Using the spin of an open shell in a 2-RDM bound: 5 electrons in 5 orbitals of the cyclopropylmethyl radical with the three bonds at C1 each 32° out of plane

The cyclopropylmethyl radical (C₄H₇, SMILES [CH2]C1CC1, with its heavy atoms numbered from the left), with the three bonds at C1 each 32° out of plane. Bond lengths in Å: C2–C4 1.53; C1–H5 1.07. We keep 5 electrons in 5 atom-centred combinations of ROHF/cc-pVDZ orbitals of the doublet, and freeze the other 26. They are 1 = sp(C2→C4), 2 = sp(C4→C2), 3 = sp(C1→H5), 4 = s(H5), 5 = sp(C1).

H = Σ h_pq E_pq + ½ Σ (pq|rs)(E_pq E_rs − δ_qr E_ps), where E_pq = a_p†a_q + b_p†b_q, and a and b annihilate up and down electrons. Our bounds are for this finite model, defined by these rounded integrals, with h_pq = h_qp, (pq|rs) = (qp|rs) = (rs|pq) and all others zero. Repulsion integrals under 2 were replaced by their mean field. All energies are in millihartree.
h11 = −1761, h22 = −1539, h33 = −2026, h44 = −1734, h55 = −1814, h12 = −413, h13 = −58, h14 = −10, h15 = 118, h23 = 7, h24 = −32, h25 = 30, h34 = −425, h35 = −40, h45 = 67
(11|11) = 776, (11|22) = 465, (11|33) = 310, (11|44) = 274, (11|55) = 289, (22|22) = 748, (22|33) = 224, (22|44) = 241, (22|55) = 205, (33|33) = 799, (33|44) = 497, (33|55) = 555, (44|44) = 808, (44|55) = 340, (55|55) = 608
(12|12) = 14, (13|13) = 2, (15|15) = 3, (34|34) = 15, (35|35) = 49, (45|45) = 10
(11|12) = 11, (11|13) = −5, (11|14) = 3, (11|24) = −2, (11|25) = −6, (11|35) = −19, (11|45) = −3, (22|12) = 11, (22|13) = −4, (22|14) = 3, (22|15) = −2, (22|24) = −6, (22|25) = −10, (22|34) = 2, (22|35) = −8, (22|45) = −8, (33|13) = −13, (33|14) = 2, (33|15) = 3, (33|23) = 5, (33|25) = −3, (33|34) = 4, (33|35) = 9, (33|45) = −3, (44|12) = 7, (44|13) = −7, (44|15) = −5, (44|23) = 3, (44|25) = −3, (44|34) = 26, (44|35) = −4, (44|45) = −45, (55|12) = −2, (55|13) = −2, (55|14) = 2, (55|15) = 9, (55|23) = 3, (55|34) = −16, (55|35) = 11, (55|45) = 21
(12|45) = −2, (15|35) = 2, (15|45) = 2, (34|35) = 2, (34|45) = −5, (35|45) = −3

How cheaply can we narrow the window on the energy E of the lowest doublet, and how much comes from its spin alone? The variational 2-RDM (two-electron reduced density matrix) lower bound, or bootstrap, is a semidefinite program. Its unknowns are the one- and two-body moments (expectation values), and it minimizes ⟨H⟩ under conditions that the true state meets. The moments that it finds, the minimizer, need not be those of any state. They can be taken real, and averaged over spin rotations. For an open shell, averaging over rotations makes the program smaller but the bound weaker. We start with the sum rules ⟨N⟩ = 5, ⟨E_pq N⟩ = 5⟨E_pq⟩ and ⟨S²⟩ = ¾, and with ⟨O†O⟩ ≥ 0 for every O that removes two electrons (the P condition), adds two (Q) or moves one (G). Our plan from the start is to take the state with Sz = S in place of the average over rotations. In the first step we compare that with some cheap conditions, and then we set a target for the gap. At each later step we try further conditions, going on to larger ones, up to a limit, if none gains much. We shortlist them by their results, and from that list keep the cheapest that meets the target, or else the cheapest that gains at least half as much as the best.

For orbital 1, say, α1 = a1†a1, β1 = b1†b1, α1′ = 1 − α1, n1 = E11, q1 = n1 − 1, and S1 is its spin. A configuration lists the number of electrons in each orbital. The upper bound comes from a trial state, here the lowest doublet eigenvector, at −6881.214. Its main configurations, with their weights rounded down, are 11111 32.7%, 11201 14.7%, 20111 11.6%, 02111 10.9%, 11021 8.7%, 02201 5.2%. Numbers are computed in floating point unless they are called proved. Proved bounds are rounded outwards. Unproved energies and gains can be off by 1 in their last digit, as we round them so that they add up. Working uses the printed numbers, an expectation value given without working uses the unrounded moments, and a 0 may be a small number rounded.

Step 1. P, Q and G give −6883.563, which leaves a gap of 2.349. We show a few of the moments, rounded, in units of 10⁻⁴. We mostly pick ones that differ a lot from the trial state's, or that a test below depends on.
moment | meaning | trial state | minimizer
S1·S5 | spin correlation of sp(C2→C4) and sp(C1) | −258 | −360
S2·S5 | spin correlation of sp(C4→C2) and sp(C1) | 244 | 329
S3·S4 | spin correlation of sp(C1→H5) and s(H5) | −4324 | −4358
S3·S5 | spin correlation of sp(C1→H5) and sp(C1) | 151 | 318
S4·S5 | spin correlation of s(H5) and sp(C1) | −161 | −313
E51 | an electron from sp(C2→C4) to sp(C1) | −1973 | −2052
E53² | a pair from sp(C1→H5) to sp(C1) | 32 | −24
Against the trial state, the minimizer changes the terms of H that move no electrons by −3.32. Among the others, it saves most on moving an electron from sp(C2→C4) to sp(C1) (−1.90).

In this step we search separately for inequalities that involve the total spin, and reserve up to two numbered tests for them, even if other kinds of test promise more. To find the other numbered tests, we scan thousands of simple inequalities and equations at the minimizer, and pick a few that it breaks, favouring short ones with a large estimated gain. For contrast, we sometimes add one that it meets.

(1) Let T = S3 + S4, the spin of sp(C1→H5) and s(H5), and R = S − T. They must couple to spin ½, so T·S = ½(S² + T² − R²) is 0 if T² = 0, and otherwise has these ranges: T² = ¾, −¼ to ¾; T² = 2, −½ to 1. So T² − T·S ≥ 0.
⟨T·R⟩ = ⟨S1·S3 + S2·S3 + S3·S5 + S1·S4 + S2·S4 + S4·S5⟩ = −28 + 18 + 318 + 17 + (−25) + (−313) = −13
With T·S = T² + T·R, ⟨T² − T·S⟩ = ⟨−T·R⟩ = 13, so it holds. The trial state gives 28.1.

Erdahl's T1 condition is ⟨O†O + OO†⟩ ≥ 0 for any sum O of products of three annihilators. The three-body terms cancel.
(2) This tests the amplitude for moving an electron from sp(C2→C4) to sp(C1→H5) with the T1 operators u = a3a4b5, v = a1a4b5 and w = a3b4a5, writing (u,v) for ⟨u†v + vu†⟩.
(u,u) = ⟨α3α4β5 + α3′α4′β5′⟩ = ⟨¼ + ¼ q3q4 + ¼ q3q5 + ¼ q4q5 + ⅓ S3·S4 − ⅓ S3·S5 − ⅓ S4·S5⟩ = 2500 + ¼(−4110) + ¼(−90) + ¼(32) + ⅓(−4358) − ⅓(318) − ⅓(−313) ≈ 3.7
(v,v) = ⟨α1α4β5 + α1′α4′β5′⟩ = ⟨¼ + ¼ q1q4 + ¼ q1q5 + ¼ q4q5 + ⅓ S1·S4 − ⅓ S1·S5 − ⅓ S4·S5⟩ = 2500 + ¼(88) + ¼(−243) + ¼(32) + ⅓(17) − ⅓(−360) − ⅓(−313) ≈ 2699
(w,w) = ⟨α3β4α5 + α3′β4′α5′⟩ = ⟨¼ + ¼ q3q4 + ¼ q3q5 + ¼ q4q5 − ⅓ S3·S4 + ⅓ S3·S5 − ⅓ S4·S5⟩ = 2500 + ¼(−4110) + ¼(−90) + ¼(32) − ⅓(−4358) + ⅓(318) − ⅓(−313) = 3121
(u,v) = ⟨−a3†a1 + a3†a1α4 + a3†a1β5⟩ = ⟨⅙ E31q4 + ⅓ E31q5 − ⅙ E41E34 + ⅙ E51E35⟩ = ⅙(−166) + ⅓(54) − ⅙(96) + ⅙(−607) ≈ −127
(u,w) = ⟨−a4†b5†b4a5⟩ = ⟨⅔ S4·S5⟩ = ⅔(−313) ≈ −209
(v,w) = 0
For O = 16u + v + w, (O,O) = 256(3.7) + 2699 + 3121 + 32(−127) + 32(−209) + 2(0) ≈ −3985, which is impossible. The trial state gives 2359. Mixing in 3985/6344 ≈ 63% of the trial state would repair it, so alone it can close at most that much of the gap.

T2 is like T1, but for products of a creator followed by two annihilators. T2′ extends T2 by letting each of its two squares add its own single annihilators, on any of the same orbitals, to O. Braces limit O to some orbitals. Three sets in braces give the orbitals for each of O's three factors. We can ask that a few orbitals have a positive reduced density matrix, with only the electron numbers and spins that the other orbitals can complete. Its higher moments are new unknowns, shared with any other condition on those orbitals.
A condition's cost is its number of Lagrange multipliers: one for an equation or inequality, and r(r + 1)/2 for each spin block with r rows, which makes 1000 for P, Q and G. Its least eigenvalue is that of its matrix at the current minimizer, in the moments' units, with a row for each distinct product of operators. Its gain is the rise in the bound when we add it and solve again. A density matrix has a row for each allowed state. Higher moments are chosen to make the least eigenvalue as large as possible, even where kept conditions share them.
Instead of averaging over rotations, we can take the member |ψ⟩ of the multiplet with Sz = S. Its up and down moments are then separate unknowns, the sum rules say that N↑ − 3, N↓ − 2 and S₊ = Σ a_p†b_p annihilate it, and each block has one change in Sz instead of one spin.
To search for good orbitals for a type of condition, we estimate the gains of many choices, solve with up to three of the most promising, and list the best. Other candidates may just take the orbitals of a numbered test. In all we solve with 13 conditions, and list 8.
condition | cost | least eigenvalue | gain
(2) alone | 1 | – | 0.219
(1) for every choice of orbitals | 10 | – | 0.000
density matrix of {3,4,5} | 103 | −4.5 | 0.943
T2′ on {3,4}†{5}{3,4} | 115 | −44 | 0.220
(2) for every choice of orbitals | 120 | – | 0.238
T1 on {1,3,4,5} | 220 | −49 | 1.459
T2 on {3,4,5}†{3,4}{1,3,4} | 345 | −47 | 0.479
P, Q and G for Sz = S | 2795 | – | 2.031
Taking Sz = S gains most in this table, but we put a low cap on the others' cost. Adding all of T1 instead would gain 2.102 at a cost of 875. As planned, we take Sz = S from now on, and the gap falls to 0.318. We set a target of 0.03.

Step 2. The unit is now 10⁻⁵.
moment | meaning | trial state | minimizer
α1 − β1 | spin density of sp(C2→C4) | −1453 | −1720
α2 − β2 | spin density of sp(C4→C2) | 5834 | 6213
S1·S4 | spin correlation of sp(C2→C4) and s(H5) | 16 | −132
S2·S4 | spin correlation of sp(C4→C2) and s(H5) | −152 | −18
E51 | an electron from sp(C2→C4) to sp(C1) | −19725 | −19924

(3) In a doublet, the spins of sp(C2→C4) and sp(C4→C2) are correlated equally along every axis, since S1·S2 − 3 S1z S2z has spin 2, which can't couple ½ to ½.
⟨S1·S2 − 3 S1z S2z⟩ = ⟨−½ α1α2 + ½ β1α2 + ½ α1β2 − a1†b2†b1a2 − ½ β1β2⟩ = −½(1071) + ½(30682) + ½(26816) − 28187 − ½(71) = −9, which is impossible.

Spin-resolved P, Q and G count only the part of O|ψ⟩ whose spin equals its Sz = M ≥ 0. With O′ = [S₊, O] and O″ = [S₊, O′], its squared norm is ⟨O†O⟩ − ⟨O′†O′⟩/(2M + 2) + ⟨O″†O″⟩/(2(2M + 2)(2M + 3)). The quadrupole sum rules say that all two-body operators of spin 2 have zero expectation in a doublet. A triangle inequality says that the probabilities of an occupation pattern on three spin orbitals and of its opposite have a nonnegative sum.
We solve with 11 conditions, and list 8.
condition | cost | least eigenvalue | gain
quadrupole sum rules | 55 | – | 0.038
T1 on {3,4,5} | 92 | −12 | 0.014
density matrix of {1,2,5} | 205 | – | 0.067
T1 on {3}{3,5}{1,2,4,5} | 222 | −15 | 0.040
spin-resolved Q | 380 | −8.1 | 0.014
spin-resolved P | 380 | −12 | 0.015
all triangle inequalities | 480 | 1.4 | 0.000
spin-resolved G | 1600 | −42 | 0.086
We keep the density matrix of {1,2,5}, and the gap falls to 0.251.

Step 3.
moment | meaning | trial state | minimizer
α1 − β1 | spin density of sp(C2→C4) | −1453 | −1657
α2 − β2 | spin density of sp(C4→C2) | 5834 | 6153
S1·S4 | spin correlation of sp(C2→C4) and s(H5) | 16 | −129
S2·S4 | spin correlation of sp(C4→C2) and s(H5) | −152 | −12
E51 | an electron from sp(C2→C4) to sp(C1) | −19725 | −19872

(4) In a doublet, the spins of sp(C1→H5) and s(H5) are correlated equally along every axis, since 3 S3z S4z − S3·S4 has spin 2, which can't couple ½ to ½.
⟨3 S3z S4z − S3·S4⟩ = ⟨½ α3α4 − ½ β3α4 − ½ α3β4 + a3†b4†b3a4 + ½ β3β4⟩ = ½(556) − ½(28119) − ½(30116) + 28834 + ½(2) = −4.5, which is impossible.

We solve with 10 conditions, and list 8.
condition | cost | least eigenvalue | gain
quadrupole sum rules | 55 | – | 0.051
T1 on {3}{4}{1,3,4,5} | 78 | −11 | 0.017
T1 on {3,4,5} | 92 | −12 | 0.016
density matrix of {3,4,5} | 205 | – | 0.056
spin-resolved Q | 380 | −8.9 | 0.013
spin-resolved P | 380 | −9.2 | 0.011
all triangle inequalities | 480 | 2.3 | 0.000
spin-resolved G | 1600 | −32 | 0.080
The last addition has raised the gain of the quadrupole sum rules from 0.038 to 0.051. We keep the quadrupole sum rules, and the gap falls to 0.200.

Step 4.
moment | meaning | trial state | minimizer
α1 − β1 | spin density of sp(C2→C4) | −1453 | −1649
α2 − β2 | spin density of sp(C4→C2) | 5834 | 6103
S1·S4 | spin correlation of sp(C2→C4) and s(H5) | 16 | −110
S2·S4 | spin correlation of sp(C4→C2) and s(H5) | −152 | −17
E51 | an electron from sp(C2→C4) to sp(C1) | −19725 | −19838
Against the trial state, the minimizer changes the terms of H that move no electrons by −0.260. Among the others, it saves most on moving an electron from sp(C2→C4) to sp(C1) (−0.278), then an electron from sp(C2→C4) to sp(C1→H5) (−0.096).

We solve with 10 conditions, and list 7.
condition | cost | least eigenvalue | gain
T1 on {3,4,5} | 92 | −6.1 | 0.006
density matrix of {1,3,5} | 205 | – | 0.052
T2 on {1,3,4,5}†{4}{3,4} | 292 | −2.0 | 0.001
spin-resolved Q | 380 | −5.1 | 0.014
spin-resolved P | 380 | −5.5 | 0.010
all triangle inequalities | 480 | 3.5 | 0.000
spin-resolved G | 1600 | −15 | 0.056
We keep the density matrix of {1,3,5}, and the gap falls to 0.148.

Step 5.
moment | meaning | trial state | minimizer
α1 − β1 | spin density of sp(C2→C4) | −1453 | −1547
α2 − β2 | spin density of sp(C4→C2) | 5834 | 5979
S1·S5 | spin correlation of sp(C2→C4) and sp(C1) | −2584 | −2682
S2·S5 | spin correlation of sp(C4→C2) and sp(C1) | 2443 | 2530
E51 | an electron from sp(C2→C4) to sp(C1) | −19725 | −19801

We solve with 12 conditions, and list 8.
condition | cost | least eigenvalue | gain
density matrix of {1,4} | 26 | – | 0.000
T1 on {3,4,5} | 92 | −7.0 | 0.007
T1 on {3,4}{3,4}{1,4,5} | 162 | −11 | 0.016
density matrix of {3,4,5} | 205 | – | 0.023
spin-resolved Q | 380 | −4.0 | 0.003
spin-resolved P | 380 | −2.5 | 0.004
T1 on {1,3,4,5} | 620 | −19 | 0.070
spin-resolved G | 1600 | −14 | 0.028
We keep T1 on {1,3,4,5}, and the gap falls to 0.078.

Step 6.
moment | meaning | trial state | minimizer
α1 − β1 | spin density of sp(C2→C4) | −1453 | −1481
α2 − β2 | spin density of sp(C4→C2) | 5834 | 5882
S1·S5 | spin correlation of sp(C2→C4) and sp(C1) | −2584 | −2617
S2·S5 | spin correlation of sp(C4→C2) and sp(C1) | 2443 | 2471
E51 | an electron from sp(C2→C4) to sp(C1) | −19725 | −19756

We solve with 17 conditions, and list 11.
condition | cost | least eigenvalue | gain
T1 on {1,2,3} | 92 | −5.4 | 0.001
density matrix of {1,2,3} | 205 | – | 0.015
spin-resolved Q | 380 | −4.0 | 0.002
spin-resolved P | 380 | −2.3 | 0.002
all triangle inequalities | 480 | 3.4 | 0.000
T1 on {2,3,4,5} | 620 | −17 | 0.008
density matrices of {1,2,3}, {1,2,4}, {1,3,4} and {1,4,5} | 820 | – | 0.027
spin-resolved G | 1600 | −6.4 | 0.010
T2 on {1,2,3,4}†{1,2}{2,4} | 1796 | −8.0 | 0.001
all of T1 | 2660 | −54 | 0.065
T2 on {2,3,4}†{1,2,3,4}{1,2,3,4} | 4764 | −36 | 0.003
We keep all of T1, and the gap falls to 0.013.

That meets the target. All three spin-resolved conditions and the quadrupole sum rules, in place of our additions, would leave 0.186. Leaving out each addition in turn would lose 0.001, 0.001, 0.000, 0.000 and 0.065. So T1 on {1,3,4,5}, the costliest that the target can spare, could now be dropped, which would save 620 and leave a gap of 0.013. For comparison, P, Q and G for Sz = S would leave 0.015 with all of T1 at a cost of 2660, or 0.000 with all of T2′ at a cost of 36960.

For the conditions that we kept, the Lagrange multipliers write H as a constant plus terms with nonnegative expectation values (a sum-of-squares certificate, too long to print). Rounding them and the trial state, checking in exact arithmetic and rounding the result outwards proves −6881.227 ≤ E ≤ −6881.213.
Evaluating the certificate in the trial state shows where the remaining gap is, rounded so as to add up: 0.001 in P, 0.001 in Q, 0.009 in G and 0.002 in all of T1. The other conditions have under 0.001 each.